The spatial extent of trans-HCSH from density matrices under an energy cap

HCSH is a chain H–C–S–H′ with dihedral angle τ (0° is cis), with z pointing from C to S and H in the yz plane on the +y side. It has C–H = 1.12 Å, C–S = 1.67 Å, S–H′ = 1.37 Å, ∠HCS = 102°, ∠H′SC = 101° and τ = 180°. Ĥ is the Coulomb Hamiltonian of 8 electrons (16 more are frozen) in 8 orbitals: 8a′² 9a′² 2a″² 10a′² of Hartree–Fock (RHF) in cc-pVDZ, and the 4 virtual combinations closest to the STO-3G space. Its rounded integrals define a finite-basis problem, not the continuum one. Energies are in mEh, with totals counted from E(RHF) = −436.460 Eh. The Fock levels are 8a′ −556 (61% on S), 9a′ −549 (42% on C), 2a″ −435 (84% on S), 10a′ −366 (73% on C), 3a″ 182 (84% on C), 11a′ 373 (49% on S), 12a′ 496 (51% on C) and 13a′ 598 (50% on H). Percentages are uncertified weights of orbitals on atoms and, below, of vectors in excitations i → a of the RHF determinant (only the largest are listed).

ψ is the lowest of 924 ¹A′ states (in Cs), and A is the spatial extent, Σr² over the 8 active electrons, about the centre of nuclear charge (in a₀²). Operators are projected on these states. Enclose ⟨A⟩ in ψ by semidefinite programs over the 616 elements of the one- and two-electron density matrices, given the electron number N, the spin S and an upper bound U on the energy. Bounds are rounded outwards. Widths are taken from the printed bounds; other table entries, intermediate steps and diagnostics use unrounded values.

The one-electron matrix of A has the rounded eigenvalues 4.01, 5.01, 5.48, 6.85, 7.72, 9.78, 10.83, 13.61. Filling the unrounded ones from either end with 4 pairs gives A₋ = 42.6 ≤ A ≤ A₊ = 83.9. Shell by shell, RHF gives 2×7.326 (8a′) + 2×8.337 (9a′) + 2×5.962 (2a″) + 2×10.118 (10a′) ≈ 63.49. Every state has ⟨O†O⟩ ≥ 0 for O ~ aa (D), a†a† (Q) and a†a (G), and ⟨O†O + OO†⟩ ≥ 0 for aaa (T1). For O ~ a†a that keep its spin and spatial symmetry, the eigenstate ψ also obeys 16 Brillouin equations ⟨[Ĥ, O]⟩ = 0 (B) and, being the lowest, stability, ⟨[O†, [Ĥ, O]]⟩ ≥ 0 (St). So ⟨A⟩ lies between the extremes of A over all density matrices that pass these tests and have ⟨Ĥ⟩ ≤ U; no gap is needed. With U = −51.28, from full CI, verified dual solutions give these intervals, whose widths are in units of 0.0950, the distance from RHF's 63.4873 to the uncertified true 63.5823:
conditions | largest block | seconds | energy ≥ | ⟨A⟩ | width
D and occupations ≤ 2 | 24 | 0.44 | −2056 | [45.3, 81.1] | 380
DQ | 24 | 0.66 | −666 | [54.7, 71.0] | 170
DQG | 40 | 1.3 | −62 | [62.1, 65.1] | 32
DQG + B | 40 | 1.1 | −62 | [63.16, 63.93] | 8.1
DQG + T1 | 94 | 2.6 | −54.6 | [62.7, 64.4] | 18
DQG + T1 + B | 94 | 3.2 | −54.6 | [63.35, 63.76] | 4.3

B removes 74% of the DQG width. It cannot raise the energy bound, since the relaxed set is closed under orbital rotations. T1 takes the distance from that bound to U from 10.72 to 3.32, for which a square-root law predicts a width of 3×√(3.32/10.72) ≈ 1.7; it is 1.7. Keeping occupations between 0 and 2, DQG + B gives [62.9, 64.0] without D, [62.9, 64.0] without Q and [56.5, 68.5] without G.

On states of this N and S, with the squares O†O sorted by O's spin, the DQG certificates read, with rounded multipliers, A − 62.1 ⪰ 0.0712(U − Ĥ) + squares, whose mean in ψ includes 52% from singlet G, 23% from triplet G and 12% from singlet D; and 65.1 − A ⪰ 0.0696(U − Ĥ) + squares, whose mean in ψ includes 55% from singlet G, 22% from triplet G and 12% from singlet D. DQG's extreme one-electron density matrices (uncertified) differ most in:
element | of A | at the minimum | in ψ | at the maximum
8a′–11a′ | 2.75 | −0.101 | −0.005 | 0.086
9a′–13a′ | 2.43 | −0.065 | 0.005 | 0.085
10a′–13a′ | 1.66 | −0.031 | 0.028 | 0.093
10a′–12a′ | 1.44 | −0.086 | −0.023 | 0.032
The minimum has |⟨[Ĥ, O]⟩| = 150 for the rotation of 8a′ into 11a′, and a violated doublet T1 condition, led by a(9a′) a(9a′) a(12a′). The maximum has |⟨[Ĥ, O]⟩| = 160 for the rotation of 8a′ into 11a′, and a violated doublet T1 condition, led by a(9a′) a(9a′) a(12a′).

Looser caps give these intervals, beside the extremes over genuine states under the same cap:
cap U | all ¹A′ states (uncertified) | DQG | DQG + B | DQG + B + St
none | – | [42.6, 83.9] | [48.8, 76.1] | [54.7, 71.7]
0 (RHF) | [60.3, 66.8] | [60.0, 67.2] | [62.0, 64.5] | [62.0, 64.5]
−48.5 (CISD) | [62.8, 64.3] | [61.9, 65.3] | [63.09, 63.97] | [63.09, 63.97]
−51.28 (full CI) | [63.554, 63.610] | [62.1, 65.1] | [63.16, 63.93] | [63.16, 63.93]

Under the RHF and CISD caps, DQG + B gives a narrower interval than perfect knowledge of which density matrices belong to states would. With no cap, B and St leave 41% of DQG's interval, and B alone 66%. Every interval contains the RHF value, 63.487, so the direction of the correlation shift is not decided.